Quantum free energy of scalar vibrations on the medial bow-tie lattice with two types of bond at T = 1/4

The infinite medial bow-tie lattice has sites A to E in each cell (r₁,r₂). With a bare letter meaning cell 0, the bonds of type 1 are the translates of A–B, A–C, A–D(0,−1), A–E(0,−1), B–C(−1,0), B–D, C–E and D–E(−1,0); those of type 2 are the translates of B–C and D–E. Each site has one displacement u, with mass 1 and a pinning energy (1/2)u². Bonds have energy ½κ(u − u′)², with κ = 1 on type 1 and 2 on type 2. With ħ and Boltzmann's constant 1, bound W, the excess of the quantum over the classical free energy per mode.

Bounds are rounded outwards (lower ones down, upper ones up), and the gaps between them come from the printed numbers.

W is the mean of g = T ln(sinh y/y), y = 2√x, over the eigenvalues x = ω² of D, the matrix of force constants. As a sum of T ln(1 + x/ν²) over Matsubara frequencies ν, g(x) has derivatives of alternating sign. The largest absolute row sum of D is 11, so x ≤ 11, and pinning gives x ≥ 1.

Summing the squares in a row of Dᵏ gives the diagonal of D²ᵏ.
At A, D²: 5² + 4×1² = 29; D⁴: 29² + 4×9² + 8×1² = 1173; D⁶: 181² + 4×67² + 4×15² + 4×13² + 12×2² = 52341; D⁸: 1173² + 4×477² + 4×165² + 4×123² + 8×40² + 4×36² + 4×6² + 12×2² = 2473637.
At B, C, D and E, D²: 6² + 2² + 3×1² = 43; D⁴: 43² + 23² + 2×12² + 9² + 4² + 3×2² + 4×1² = 2779.

For k = 0, 1, …, the moments mₖ = ⟨xᵏ⟩ begin 1, 29/5, 201/5, 1529/5, 12289/5, 102569/5, 880929/5, 7740713/5. The means of (11 − x)xᵏ begin 26/5, 118/5, 682/5, 906, 6522, 49466. Those of (x − 1)xᵏ begin 24/5, 172/5, 1328/5, 2152, 18056, 155672, and with both factors 92/5, 564/5, 3848/5, 5616.

A Gauss, Radau or Lobatto rule replaces the spectrum by a few weighted nodes with the same moments up to order K, fixing none, one or both ends of x's range as nodes. The others are the roots of a polynomial that is orthogonal under the weight which vanishes at those ends. The rule integrates a Hermite interpolant of g, whose remainder has one sign, so rules with a node at 1 give lower bounds and the others upper bounds.
K = 1: Lobatto gives (13/25) g(1) + (12/25) g(11) ≈ 0.077 + 0.486, so W ≥ 0.563.
   Gauss gives g(29/5), so W ≤ 0.638.
K = 2: Radau gives (41/185) g(1) + (144/185) g(43/6) ≈ 0.033 + 0.580, so W ≥ 0.613.
   Radau gives (169/210) g(59/13) + (41/210) g(11) ≈ 0.426 + 0.198, so W ≤ 0.624.
K = 3: Lobatto gives (238/1475) g(1) + 0.7365 g(141/23) + (143/1400) g(11) ≈ 0.02401 + 0.48958 + 0.10337, so W ≥ 0.6169.
   Gauss, from the roots of 41x² − 454x + 985, gives 0.44885 g(2.9618) + 0.55115 g(8.1113) ≈ 0.16964 + 0.44962, so W ≤ 0.6193.
K = 4: Radau, from the roots of 143x² − 1864x + 5446, gives 0.102926 g(1) + 0.4842195 g(4.421376) + 0.412854 g(8.61359) ≈ 0.015316 + 0.251270 + 0.351629, so W ≥ 0.61821.
   Radau, from the roots of 476x² − 4663x + 8677, gives 0.35161 g(2.4976) + 0.597201 g(7.29863) + 0.0511883 g(11) ≈ 0.115592 + 0.451340 + 0.051803, so W ≤ 0.61874.
K = 5: Lobatto, from the roots of 2245x² − 25818x + 64376, gives 0.07761 g(1) + 0.386100 g(3.65524) + 0.503345 g(7.84499) + 0.0329424 g(11) ≈ 0.011549 + 0.172672 + 0.400856 + 0.033338, so W ≥ 0.61841.
   Gauss, from the roots of 1917x³ − 33047x² + 166006x − 220564, gives 0.26259 g(2.0988) + 0.47444 g(5.9937) + 0.26297 g(9.1464) ≈ 0.07467 + 0.31013 + 0.23376, so W ≤ 0.61856.
K = 6: Radau, from the roots of 10711x³ − 202815x² + 1164370x − 1924320, gives 0.05117 g(1) + 0.29075 g(2.8698) + 0.46315 g(6.6468) + 0.19493 g(9.4186) ≈ 0.007614 + 0.107108 + 0.326854 + 0.176914, so W ≥ 0.618490.
   Radau, from the roots of 79171x³ − 1243865x² + 5671030x − 6904240, gives 0.2260621 g(1.943337) + 0.3915998 g(5.298566) + 0.3635045 g(8.469216) + 0.0188336 g(11) ≈ 0.0602331 + 0.2333553 + 0.3058764 + 0.0190596, so W ≤ 0.618525.

Gaps are relative to the last row's midpoint, W ≈ 0.619, and K = 9 is skipped.
K | W ≥ | W ≤ | gap/W
6 | 0.618490 | 0.618525 | 0.0057%
7 | 0.6184998 | 0.6185091 | 0.0015%
8 | 0.6185045 | 0.6185070 | 0.00040%
10 | 0.61850562 | 0.61850582 | 3.2×10⁻⁵%
These rules and 20 exact moments took 0.08 s. The Wigner–Kirkwood series begins 29/30 − 67/75 + 24464/14175 − 98312/23625 ≈ −2.362, with growing terms from the second on. At K = 8, knowing only x ≤ 22 gives W ≤ 0.6185080, and having no ceiling W ≤ 0.6185091, which multiply the gap by 1.4 and 1.8. A floor of 0 in place of 1 gives W ≥ 0.6185023, which multiplies it by 1.9.

Doubling the mass of every A changes the moments to 1, 53/10, 713/20, 2161/8, 175121/80, …, and K = 10 then gives 0.57205078 ≤ W′ ≤ 0.57205119. The reduced isotopic partition-function ratio r per A has ln r = 5(W − W′)/T, so 0.929088 ≤ ln r ≤ 0.929101, where Bigeleisen and Mayer's first-order formula gives 1.67.